Six quantum particles joined as a wheel with five spokes: bounds from springs

Six distinguishable particles of mass 1, except that number 6 has mass 2, move in the three-dimensional continuum at zero total momentum. They are bonded along 12, 13, 14, 15, 16, 23, 26, 34, 45, 56, and H = Σpᵢ²/2mᵢ + Σ_bonds v(r), with ħ = 1. Bound the ground-state energy E for v = −1/r and v = r.

Bounds are rounded outwards (lower ones down, upper ones up), and the constants in their formulas in the safe direction. Percentages come from the printed numbers.

If the kinetic energy is at least Σap², with each p conjugate to its bond, then E is at least the sum of the lowest levels e(a) of ap² + v. The naive split divides each particle's 1/2m equally among its bonds. Any springs kr²/2 on the bonds give a split that wastes nothing: if their ground state has ⟨r²⟩ = (3/2)D on a bond, then a = kD²/2 and p = Σₗ⟨rₗ·r⟩pₗ/⟨r²⟩ (optimized Hall–Post). In the tables D, a and e are rounded down in turn, and sums count each bond of a row. For k = 1 the normal modes' z = ω² solve (z² − 7z + 11)(2z³ − 23z² + 79z − 77) = 0, and are 1.66, 2.38, 3.89, 4.62, 5.95, so Σω = ΣD ≈ 9.39.
bonds | naive a | D | a
12, 15 | 1/10 + 1/6 = 4/15 | 0.935174 | 0.437275
13, 14 | 1/10 + 1/6 = 4/15 | 0.933632 | 0.435834
16 | 1/10 + 1/12 = 11/60 | 0.788928 | 0.311203
23, 45 | 1/6 + 1/6 = 1/3 | 1.029559 | 0.529995
26, 56 | 1/6 + 1/12 = 1/4 | 0.887941 | 0.394219
34 | 1/6 + 1/6 = 1/3 | 1.031618 | 0.532117

For v = −1/r, scaling gives e(a) = −0.25/a. The best springs obey k ∝ 1/D^(3/2), solved by iteration (0.04 s) and rounded.
bond | naive e | e at k = 1 | tuned k | D | a | e
12 (×2) | −0.9375 | −0.5718 | 0.67 | 1.1384 | 0.4341 | −0.5760
13 (×2) | −0.9375 | −0.5737 | 0.6 | 1.2218 | 0.4478 | −0.5583
16 | −1.3637 | −0.8034 | 1 | 0.8690 | 0.3775 | −0.6623
23 (×2) | −0.7500 | −0.4718 | 0.5 | 1.3766 | 0.4737 | −0.5278
26 (×2) | −1.0000 | −0.6342 | 0.77 | 1.0347 | 0.4121 | −0.6067
34 | −0.7500 | −0.4699 | 0.47 | 1.4347 | 0.4837 | −0.5169
Summing over bonds gives E ≥ −9.3637 (naive), −5.7763 (k = 1) and −5.7168 (tuned k). Parabolas α + 0.204 kr²/2 that touch v lie above it, so envelope theory gives Σα + (3/2)Σω ≤ −7.6248 + 11.2578 × √0.204, and E ≤ −2.5400. A Gaussian with variances sD has ⟨H⟩ ≤ 2.8145/s − 7.3901/√s, so E ≤ −4.8510 at s = 0.58. Write it as exp(−ρ²/4s). Any function of this hyperradius ρ sees at most −0.75054∇² − 27.162/ρ in 15 dimensions, the operator that reproduces those terms, so E ≤ −5.0152. A sum of 50 Gaussians reaches −5.2782 (9.2 s).
Thus −5.7168 ≤ E ≤ −5.2782. Relative to the best upper bound, the three splits fall short by 77%, 9.4% and 8.3%, and the envelope misses by 52%. Tuning the springs closes 12% of the gap left at k = 1.

For v = r, scaling gives e(a) ≥ 2.3381 a^(1/3). The best springs obey k ∝ 1/√D, solved by iteration (0.05 s) and rounded.
bond | naive e | e at k = 1 | tuned k | D | a | e
12 (×2) | 1.504 | 1.77465 | 0.91 | 0.978945 | 0.436041 | 1.77298
13 (×2) | 1.504 | 1.77270 | 0.9 | 0.988747 | 0.439929 | 1.77824
16 | 1.328 | 1.58444 | 1 | 0.807510 | 0.326036 | 1.60923
23 (×2) | 1.621 | 1.89214 | 0.86 | 1.097609 | 0.518040 | 1.87780
26 (×2) | 1.472 | 1.71438 | 0.94 | 0.920067 | 0.397865 | 1.71965
34 | 1.621 | 1.89466 | 0.85 | 1.107535 | 0.521319 | 1.88176
Summing over bonds gives E ≥ 15.151 (naive), 17.78684 (k = 1) and 17.78833 (tuned k). Parabolas α + 0.88 kr²/2 that touch v lie above it, so envelope theory gives Σα + (3/2)Σω ≤ 6.279 + 13.392 × √0.88, and E ≤ 18.842. A Gaussian with variances sD has ⟨H⟩ ≤ 3.3480/s + 15.850 √s, so E ≤ 17.840 at s = 0.563. Functions of its hyperradius see at most −0.89280∇² + 4.1612 ρ in 15 dimensions, so E ≤ 17.827. A sum of 50 Gaussians reaches 17.811 (14 s).
Thus 17.78833 ≤ E ≤ 17.811. Relative to the best upper bound, the three splits fall short by 15%, 0.14% and 0.13%, and the envelope misses by 5.8%. Tuning the springs closes 6% of the gap left at k = 1.